Randomly cut springs in a harmonic fluorite lattice AB₂: the zero-point energy

Atoms of mass 1 (A) and 2 (B) on an infinite fluorite lattice AB₂ move in three dimensions. A spring along the unit vector d costs ½K(d·(x_i − x_j))², with K = 3 to first neighbours (8/3 springs per atom) and K = 1 to second neighbours (B–B only, 2 springs per atom). Independently, with probability 1/5, each spring is removed.
Bound the quantum ground-state energy per atom, e, with ħ = 1.

Bounds and ranges, including those in percent, are rounded outwards (lower ends down, upper ends up). Gaps and other percentages come from the printed bounds.

Let ξ = 1 or 0 be the factor on a spring's stiffness, so that ξ_k = ⟨ξᵏ⟩ = 0.8 for every k ≥ 1. With D the force-constant matrix in mass-weighted coordinates, e = ½ tr √D per atom. This is 2.9592 to 2.9607 if every ξ = 1, and 0 if every ξ = 0. It is jointly concave in the ξ's and, as a trace norm, jointly convex in their square roots. By Jensen's inequality, the uniform crystal with ξ = 0.8 gives e ≤ 2.649, and that with ξ = 0.64 = ⟨√ξ⟩² gives e ≥ 2.367. The latter is also the energy of two pure domains, up to rounding.

At most μ₀ = 3 modes per atom can have ω > 0. The moments μ_k = tr Dᵏ per atom are sums over closed walks on the springs. Staying on one has the weight K(1/m_i + 1/m_j), and stepping to another at the same atom ±K/m times the cosine of their angle. Using one spring j times brings a factor ξ_j:
μ₁ = 14ξ₁ = 11.2
μ₂ = 56ξ₂ + 51ξ₁² = 77.44
μ₃ = 245ξ₃ + 636ξ₁ξ₂ + 96ξ₁³ = 652.192
μ₄ = (2191/2)ξ₄ + 3746ξ₁ξ₃ + (8039/4)ξ₂² + (5517/2)ξ₁²ξ₂ − 177ξ₁⁴ = 5899.9328

Now 2e sums ω over the modes, and μ_k sums ω²ᵏ. By Hölder's inequality, e ≤ ½√(μ₀μ₁) ≤ 2.899 and e ≥ ½√(μ₁³/μ₂) ≥ 2.129. Polynomials that are nonnegative for ω ≥ 0 and have no odd power beyond ω, summed over the modes, do better:
(ω − 1)²(ω − 3)²(ω² + 8ω + 19) = ω⁶ − 23ω⁴ + 235ω² − 384ω + 171 ≥ 0, so 768e ≤ 171μ₀ + 235μ₁ − 23μ₂ + μ₃, or e ≤ 2.626.
ω(ω − 1.5)²(ω − 3)²(44ω³ + 396ω² + 1251ω + 1458) = 44ω⁸ − 1026ω⁶ + 8322.75ω⁴ − 33716.25ω² + 29524.5ω ≥ 0, so 59049e ≥ 33716.25μ₁ − 8322.75μ₂ + 1026μ₃ − 44μ₄, or e ≥ 2.415.

Such polynomials with n double roots need the moments up to μ_2n, and the best roots are Gauss nodes. The moments are exact, from an expansion in the fluctuations of ξ with the listed number of terms.
n | μ_2n/μ_(2n−1) | terms | e ≥ | e ≤ | gap/upper bound | seconds from n − 1 to n
2 | 9.05 | 8151 | 2.423 | 2.617 | 7.4% | 0.02
3 | 9.50 | 130905 | 2.488 | 2.579 | 3.5% | 0.3
4 | 9.69 | 2097381 | 2.517 | 2.564 | 1.8% | 8
In all, 2.517 ≤ e ≤ 2.564.

The random mixture lies 6.2% to 8.4% above two pure domains. At other probabilities, with n = 3:
probability | μ₁ | μ₂ | e ≥ | e ≤ | excess over domains
0.1 | 12.6 | 91.71 | 2.714 | 2.780 | 1.8% to 4.4%
0.25 | 10.5 | 70.6875 | 2.368 | 2.473 | 6.6% to 11.5%
0.5 | 7 | 40.75 | 1.697 | 1.780 | 14.6% to 20.4%
0.75 | 3.5 | 17.1875 | 0.9042 | 0.9250 | 22.1% to 25.1%
0.9 | 1.4 | 6.11 | 0.3743 | 0.3779 | 26.4% to 27.8%